Size consistency of a 2-RDM bound: the π electrons of the radical [CH2]C1=NOC1, far from a copy

A. The radical C₃H₄NO (SMILES [CH2]C1=NOC1, with its heavy atoms numbered from the left). Bond lengths in Å: C1–C2 1.35. We keep 5 electrons in 4 delocalized ROHF/6-31G orbitals of the doublet, named by their main parts, and freeze the other 32. Filled in the mean field: 1 = p(N) + p(O), 2 = p(C1) + p(C2) − p(O). Half filled: 3 = p(C1) − p(N). Empty: 4 = p(C1) − p(C2) + p(N).

B is a copy of A, with orbitals 5, 6, 7 and 8.

H = Σ h_pq E_pq + ½ Σ (pq|rs)(E_pq E_rs − δ_qr E_ps), where E_pq = a_p†a_q + b_p†b_q, and a and b annihilate up and down electrons. Our bounds are for this finite model, defined by these rounded integrals, with h_pq = h_qp, (pq|rs) = (qp|rs) = (rs|pq) and all others zero. All energies are in millihartree.
h11 = −2042, h22 = −1630, h33 = −1649, h44 = −1250, h55 = −2042, h66 = −1630, h77 = −1649, h88 = −1250, h12 = 105, h13 = 48, h14 = 37, h23 = 159, h24 = 129, h34 = 75, h56 = 105, h57 = 48, h58 = 37, h67 = 159, h68 = 129, h78 = 75
(11|11) = 578, (11|22) = 304, (11|33) = 380, (11|44) = 257, (22|22) = 394, (22|33) = 303, (22|44) = 418, (33|33) = 529, (33|44) = 326, (44|44) = 482, (55|55) = 578, (55|66) = 304, (55|77) = 380, (55|88) = 257, (66|66) = 394, (66|77) = 303, (66|88) = 418, (77|77) = 529, (77|88) = 326, (88|88) = 482
(12|12) = 86, (13|13) = 75, (14|14) = 17, (23|23) = 49, (24|24) = 107, (34|34) = 62, (56|56) = 86, (57|57) = 75, (58|58) = 17, (67|67) = 49, (68|68) = 107, (78|78) = 62
(11|12) = −133, (11|13) = 61, (11|14) = −15, (11|23) = −86, (11|24) = −32, (11|34) = −54, (22|12) = 34, (22|13) = 10, (22|14) = −17, (22|23) = 24, (22|24) = −27, (22|34) = 26, (33|12) = −3, (33|13) = −87, (33|14) = 21, (33|23) = −60, (33|24) = −14, (33|34) = −92, (44|12) = 73, (44|13) = −18, (44|14) = −15, (44|23) = 40, (44|24) = −32, (44|34) = 32, (55|56) = −133, (55|57) = 61, (55|58) = −15, (55|67) = −86, (55|68) = −32, (55|78) = −54, (66|56) = 34, (66|57) = 10, (66|58) = −17, (66|67) = 24, (66|68) = −27, (66|78) = 26, (77|56) = −3, (77|57) = −87, (77|58) = 21, (77|67) = −60, (77|68) = −14, (77|78) = −92, (88|56) = 73, (88|57) = −18, (88|58) = −15, (88|67) = 40, (88|68) = −32, (88|78) = 32
(12|13) = −48, (12|14) = 1, (12|23) = 41, (12|24) = −8, (12|34) = 20, (13|14) = −12, (13|23) = 7, (13|24) = 13, (13|34) = 36, (14|23) = 5, (14|24) = 36, (14|34) = −2, (23|24) = 31, (23|34) = 46, (24|34) = 34, (56|57) = −48, (56|58) = 1, (56|67) = 41, (56|68) = −8, (56|78) = 20, (57|58) = −12, (57|67) = 7, (57|68) = 13, (57|78) = 36, (58|67) = 5, (58|68) = 36, (58|78) = −2, (67|68) = 31, (67|78) = 46, (68|78) = 34

A and B are so far apart that they don't interact, but we treat them as one system, so N = 10. Does the error of a lower bound add over the two, and how cheaply can we bound the energy E of the lowest singlet to within 0.2, using no density matrix that covers a whole molecule? The variational 2-RDM (two-electron reduced density matrix) lower bound, or bootstrap, is a semidefinite program. Its unknowns are the one- and two-body moments (expectation values), and it minimizes ⟨H⟩ under conditions that the true state meets. The moments that it finds, the minimizer, need not be those of any state. They can be taken real, and averaged over spin rotations, the changes of orbitals' signs that leave H unchanged and a common phase of A's orbitals. We start with the sum rules ⟨N⟩ = 10, ⟨E_pq N⟩ = 10⟨E_pq⟩ and ⟨S²⟩ = 0, and with ⟨O†O⟩ ≥ 0 for every O that removes two electrons (the P condition), adds two (Q) or moves one (G). At each step we try further conditions, going on to larger ones, up to a limit, if none gains much. We shortlist them by their results, and from that list keep the cheapest that meets the target, or else the cheapest that gains at least two thirds as much as the best.

For orbital 1, say, α1 = a1†a1, β1 = b1†b1, α1′ = 1 − α1, n1 = E11, m1 = 2 − n1, q1 = n1 − 1, S1 is its spin, and z1, s1 and d1 project on zero, single and double occupation. A configuration lists the number of electrons in each orbital. The upper bound comes from a trial state, here the lowest singlet eigenvector, at −11546.274. Its main configurations, with their weights rounded down, are 22102210 83.5%, 21112210 3.5%, 22102111 3.5%, 20122210 1.7%, 22102012 1.7%, 12112210 0.67%. Numbers are computed in floating point unless they are called proved. Proved bounds are rounded outwards. Unproved energies and gains can be off by 1 in their last digit, as we round them so that they add up. Working uses the printed numbers, an expectation value given without working uses the unrounded moments, and a 0 may be a small number rounded.

The best way to share the electrons is A with 5 electrons and spin ½, at −5773.137, and B with 5 electrons and spin ½, at −5773.137. On each alone, P, Q and G leave gaps of 1.689 and 1.689, which add up to 3.378. H has no terms that link A and B, so equally good minimizers can differ in the moments that do, and a difference or violation there may cost no energy.

Step 1. P, Q and G give −11552.702, which leaves a gap of 6.428. We show a few of the moments, rounded, in units of 10⁻⁴. We mostly pick ones that differ a lot from the trial state's, or that a test below depends on.
moment | meaning | trial state | minimizer
d8 | orbital 8 doubly occupied | 253 | 373
m6n8 | holes in orbital 6 times electrons in orbital 8 | 1321 | 1541
S2·S8 | spin correlation of orbital 2 and orbital 8 | −10 | 82
S4·S8 | spin correlation of orbital 4 and orbital 8 | −11 | 99
S7·S8 | spin correlation of orbital 7 and orbital 8 | −228 | −322
E43 | an electron from orbital 3 to orbital 4 | 1062 | 1189
E87 | an electron from orbital 7 to orbital 8 | 1062 | 1189
Against the trial state, the minimizer changes the terms of H that move no electrons by +19.32. Among the others, it saves most on moving an electron from orbital 3 to orbital 4 (−3.50), then an electron from orbital 7 to orbital 8 (−3.50), then a pair from orbital 2 to orbital 4 (−3.34).

From the trial state to the minimizer, A's mean number of electrons goes 5.0000 → 5.0000, its variance 0.0000 → 0.0006 and its squared spin 0.7500 → 0.6681. A's energy changes by −3.214, and B's by −3.214.

To find the numbered tests, we scan thousands of simple inequalities at the minimizer, and pick a few that it breaks, favouring short ones with a large estimated gain.

(1) The spin of orbital 8 can't pair fully with orbitals 3 and 7 at once. They have spin j ≤ 1, and its product with a spin ½ is at least −(j + 1)/2. So S8·(S3 + S7) ≥ −s8.
⟨s8 + S3·S8 + S7·S8⟩ = 350 + (−206) + (−322) = −178, which is impossible. The trial state gives 42.

(2) An odd number of electrons in orbitals 6, 7 and 8 leaves a net spin. With Y = m6 − q7 − n8 and T = S6 + S7 + S8, Y + 2Tz is odd, so its square is at least 1, and averaging over rotations gives 3Y² + 4T² ≥ 3.
⟨Y²⟩ = ⟨1 + m6 + n8 + 2 z6 − s7 + 2 d8 − 2 m6q7 − 2 m6n8 + 2 q7n8⟩ = 10000 + 1012 + 1096 + 2(303) − 9707 + 2(373) − 2(145) − 2(1541) + 2(−112) = 157
⟨T²⟩ = ⟨¾ s6 + ¾ s7 + ¾ s8 + 2 S6·S7 + 2 S6·S8 + 2 S7·S8⟩ = ¾(407) + ¾(9707) + ¾(350) + 2(−275) + 2(58) + 2(−322) = 6770
⟨3Y² + 4T² − 3⟩ = 3(157) + 4(6770) − 30000 = −2449, which is impossible. The trial state gives 492. Mixing in 2449/2941 ≈ 83% of the trial state would repair it, so alone it can close at most that much of the gap.

Erdahl's T1 condition is ⟨O†O + OO†⟩ ≥ 0 for any sum O of products of three annihilators. The three-body terms cancel. T2 is like T1, but for products of a creator followed by two annihilators. T2′ extends T2 by letting each of its two squares add its own single annihilators, on any of the same orbitals, to O. Braces limit O to some orbitals. Three sets in braces give the orbitals for each of O's three factors. Doublet or quartet limits O to that spin. We can ask that a few orbitals have a positive reduced density matrix, with only the electron numbers and spins that the other orbitals can complete. Its higher moments are new unknowns, shared with any other condition on those orbitals.
A condition's cost is its number of Lagrange multipliers: one for an equation or inequality, and r(r + 1)/2 for each spin block with r rows, which makes 6304 for P, Q and G. Its least eigenvalue is that of its matrix at the current minimizer, in the moments' units, with a row for each distinct product of operators. Its gain is the rise in the bound when we add it and solve again. A density matrix has a row for each allowed state. Higher moments are chosen to make the least eigenvalue as large as possible, even where kept conditions share them.
We usually include T1 or T2 on one whole molecule, drawn at random. To search for good orbitals for another condition, we estimate the gains of many choices, solve with up to three of the most promising, and list the best. Other candidates may just take the orbitals of a numbered test. In all we solve with 14 conditions, and list 9.
condition | cost | least eigenvalue | gain
(2) alone | 1 | – | 1.793
density matrix of {3,7,8} | 105 | −6.8 | 1.113
(1) for every choice of orbitals | 168 | – | 1.059
quartet T1 on {1,2,3,4,6,7} | 210 | −136 | 2.763
quartet T2 on {5,6,7,8}†{3,7,8}{6,7,8} | 300 | −162 | 3.030
T2 on {6,7,8} | 423 | −152 | 2.757
T2′ on {2,3,4}†{3}{1,2,3,4} | 480 | −154 | 2.933
T1 on {4,5,6,7,8} | 875 | −136 | 4.406
T2 on {5,6,7,8} | 2380 | −176 | 4.515
We keep quartet T2 on {5,6,7,8}†{3,7,8}{6,7,8}, and the gap falls to 3.398.

Step 2.
moment | meaning | trial state | minimizer
n4q7 | electrons in orbital 4 times excess electrons in orbital 7 | 4 | 129
S2·S3 | spin correlation of orbital 2 and orbital 3 | −189 | −140
S6·S7 | spin correlation of orbital 6 and orbital 7 | −189 | −138
E42² | a pair from orbital 2 to orbital 4 | −2654 | −3019
E86² | a pair from orbital 6 to orbital 8 | −2654 | −2948

A's mean number of electrons goes 5.0000 → 4.9992, its variance 0.0000 → 0.0004 and its squared spin 0.7500 → 0.7454. A's energy changes by −1.872, and B's by −1.526.

We solve with 10 conditions, and list 6.
condition | cost | least eigenvalue | gain
T2 on {2,3,4} | 423 | −65 | 0.499
T2′ on {1,2,3}†{2,4}{3,4} | 480 | −38 | 0.614
T1 on {4,5,6,7,8} | 875 | −58 | 1.376
quartet T2 on {1,2,3,4,5} | 1275 | −35 | 0.608
quartet T1 | 1596 | −9.6 | 0.045
T2 on {1,2,3,4} | 2380 | −90 | 1.785
We keep T1 on {4,5,6,7,8}, and the gap falls to 2.022.

Step 3.
moment | meaning | trial state | minimizer
m2n4 | holes in orbital 2 times electrons in orbital 4 | 1321 | 1467
m2n8 | holes in orbital 2 times electrons in orbital 8 | 99 | 396
n4n8 | electrons in orbital 4 times electrons in orbital 8 | 109 | 442
S2·S3 | spin correlation of orbital 2 and orbital 3 | −189 | −131
E42² | a pair from orbital 2 to orbital 4 | −2654 | −3033

A's mean number of electrons goes 5.0000 → 5.0001, its variance 0.0000 → 0.0005 and its squared spin 0.7500 → 0.7473. A's energy changes by −1.897, and B's by −0.125.

(3) This tests the amplitude for moving an electron from orbital 2 to orbital 4 with the T1 operators u = a2b3a4, v = b2a3a4, w = a2b2a3 and x = a3a4b4, writing (u,v) for ⟨u†v + vu†⟩.
(u,u) = ⟨α2β3α4 + α2′β3′α4′⟩ = ⟨¼ m2 + ¼ n4 − ¼ m2q3 − ¼ m2n4 + ¼ q3n4 − ⅓ S2·S3 + ⅓ S2·S4 − ⅓ S3·S4⟩ = 232
(v,v) = ⟨β2α3α4 + β2′α3′α4′⟩ = ⟨¼ m2 + ¼ n4 − ¼ m2q3 − ¼ m2n4 + ¼ q3n4 − ⅓ S2·S3 − ⅓ S2·S4 + ⅓ S3·S4⟩ = 58
(w,w) = ⟨α2β2α3 + α2′β2′α3′⟩ = ⟨½ − ½ m2 + ½ q3 + z2 − ½ m2q3⟩ = 4762
(x,x) = ⟨α3α4β4 + α3′α4′β4′⟩ = ⟨½ − ½ q3 − ½ n4 + d4 + ½ q3n4⟩ = 4730
(u,v) = ⟨−a2†b3†b2a3⟩ = ⟨⅔ S2·S3⟩ = −88
(u,w) = ⟨a4†b3†b2a3⟩ = ⟨⅙ E42 + ⅙ E42q3 + ⅓ E32E43⟩ = −863
(u,x) = ⟨−a3†b4†b3a2⟩ = ⟨−⅙ E42 − ⅙ E42q3 − ⅓ E32E43⟩ = 863
(v,w) = ⟨−a4†a2β2′ + a4†a2α3⟩ = ⟨⅙ E42 − ½ E42m2 + ⅙ E42q3 − ⅙ E32E43⟩ = 426
(v,x) = ⟨−b4†b2 + b4†b2α3 + b4†b2α4⟩ = ⟨−⅙ E42 + ½ E42n4 + ⅓ E42q3 + ⅙ E32E43⟩ = −430
(w,x) = ⟨a4†b4†b2a2⟩ = ⟨½ E42²⟩ = −1516
For O = 5u − 5v + w − x, (O,O) = 25(232) + 25(58) + 4762 + 4730 − 50(−88) + 10(−863) − 10(863) − 10(426) + 10(−430) − 2(−1516) = −1646, which is impossible. The trial state gives 1171.

We solve with 12 conditions, and list 8.
condition | cost | least eigenvalue | gain
density matrix of {2,3,4} | 105 | −6.0 | 1.162
doublet T1 on {3,4}{1,2,3}{1,2,4} | 171 | −66 | 1.462
(3) for every choice of orbitals | 336 | – | 0.247
T2 on {2,3,4} | 423 | −68 | 0.596
T1 on {1,2,3,4,7} | 875 | −67 | 1.715
quartet T1 | 1596 | −6.2 | 0.063
T2′ on {2,3,4}†{1,2,4}{1,2,3,4} | 1602 | −82 | 1.751
T2 on {1,2,3,4} | 2380 | −91 | 1.807
The last addition has raised the gain of T2 on {2,3,4} from 0.499 to 0.596. We keep doublet T1 on {3,4}{1,2,3}{1,2,4}, and the gap falls to 0.560.

Step 4.
moment | meaning | trial state | minimizer
m2 | holes in orbital 2 | 946 | 934
n4 | electrons in orbital 4 | 1043 | 1033
n4m6 | electrons in orbital 4 times holes in orbital 6 | 99 | 371
n4n8 | electrons in orbital 4 times electrons in orbital 8 | 109 | 419
E76 | an electron from orbital 6 to orbital 7 | −1141 | −1139
Against the trial state, the minimizer changes the terms of H that move no electrons by +1.30. Among the others, it saves most on moving an electron from orbital 6 to orbital 7 (−0.28), then an electron from orbital 5 to orbital 8 (−0.20), then an electron from orbital 1 to orbital 4 (−0.19).

A's mean number of electrons goes 5.0000 → 5.0000, its variance 0.0000 → 0.0002 and its squared spin 0.7500 → 0.7447. A's energy changes by −0.5963, and B's by +0.0366.

(4) An odd number of electrons in molecule A leaves a net spin. With Y = m1 + m2 − q3 − n4 and T = S1 + S2 + S3 + S4, Y + 2Tz is odd, so 3Y² + 4T² ≥ 3.
⟨Y²⟩ = ⟨1 + m1 + m2 + n4 + 2 z1 + 2 z2 − s3 + 2 d4 + 2 m1m2 − 2 m1q3 − 2 m1n4 − 2 m2q3 − 2 m2n4 + 2 q3n4⟩ = 2
⟨T²⟩ = ⟨¾ s1 + ¾ s2 + ¾ s3 + ¾ s4 + 2 S1·S2 + 2 S1·S3 + 2 S1·S4 + 2 S2·S3 + 2 S2·S4 + 2 S3·S4⟩ = 7447
⟨3Y² + 4T² − 3⟩ = 3(2) + 4(7447) − 30000 = −206, which is impossible. The trial state gives 0.

We solve with 9 conditions, and list 6.
condition | cost | least eigenvalue | gain
(4) alone | 1 | – | 0.270
quartet T1 on {1,2,3,4,5,6} | 210 | −8.4 | 0.158
doublet T1 on {1,2,3,4} | 210 | −2.2 | 0.074
T1 on {1,2,3,4} | 220 | −8.4 | 0.253
quartet T2 on {5,6,7,8} | 300 | −10 | 0.274
quartet T2 on {1,2,3,4,5} | 1275 | −16 | 0.301
We keep (4) alone, and the gap falls to 0.290.

Step 5.
moment | meaning | trial state | minimizer
m2n8 | holes in orbital 2 times electrons in orbital 8 | 99 | 387
n4m6 | electrons in orbital 4 times holes in orbital 6 | 99 | 390
n4n8 | electrons in orbital 4 times electrons in orbital 8 | 109 | 440
E41 | an electron from orbital 1 to orbital 4 | 49 | 47
E42E43 | electrons from orbital 2 to orbital 4 and from orbital 3 to orbital 4 | −263 | −280

A's mean number of electrons goes 5.0000 → 5.0000, its variance 0.0000 → 0.0003 and its squared spin 0.7500 → 0.7498. A's energy changes by −0.187, and B's by −0.103.

We solve with 10 conditions, and list 7.
condition | cost | least eigenvalue | gain
T1 on {1,2,3,4} | 220 | −3.3 | 0.084
quartet T2 on {1,2,3,4} | 300 | −3.9 | 0.060
T2 on {1,2,3} | 423 | 0.04 | 0.000
quartet T2 on {1,2,3,4}†{1,3,4,6}{2,3,4,6} | 820 | −3.9 | 0.060
quartet T2 on {1,2,3,4,5} | 1275 | −4.1 | 0.060
T2′ on {1,2,3,4}†{2,4}{1,3,4} | 1588 | −10 | 0.119
quartet T1 | 1596 | −0.12 | 0.000
We keep T2′ on {1,2,3,4}†{2,4}{1,3,4}, and the gap falls to 0.171.

In place of our additions, the density matrices of {1,2,3,4} and {5,6,7,8} would treat each molecule exactly, cost 1804 and leave 0.000. Since H conserves A's number of electrons, we could also fix it with further sum rules, and take the least of the bounds for all possible numbers. For those nearest the trial state's, P, Q and G alone then give −11120.177 for 4, −11552.478 for 5 and −11120.177 for 6.

Our five additions cost 2935, and meet the target. Leaving out each addition in turn would lose 0.000, 1.467, 0.192, 0.056 and 0.119. So quartet T2 on {5,6,7,8}†{3,7,8}{6,7,8}, the costliest that the target can spare, could now be dropped, which would save 300 and leave a gap of 0.171. For comparison, P, Q and G would leave 0.307 with all of T1 at a cost of 15792, or 0.000 with all of T2′ at a cost of 164856.

For the conditions that we kept, the Lagrange multipliers write H as a constant plus terms with nonnegative expectation values (a sum-of-squares certificate, too long to print). Rounding them and the trial state, checking in exact arithmetic and rounding the result outwards proves −11546.446 ≤ E ≤ −11546.273.
Evaluating the certificate in the trial state shows where the remaining gap is, rounded so as to add up: 0.013 in P, 0.035 in Q, 0.045 in G, 0.041 in T1 on {4,5,6,7,8}, 0.020 in doublet T1 on {3,4}{1,2,3}{1,2,4} and 0.017 in T2′ on {1,2,3,4}†{2,4}{1,3,4}. The other conditions have under 0.001 each.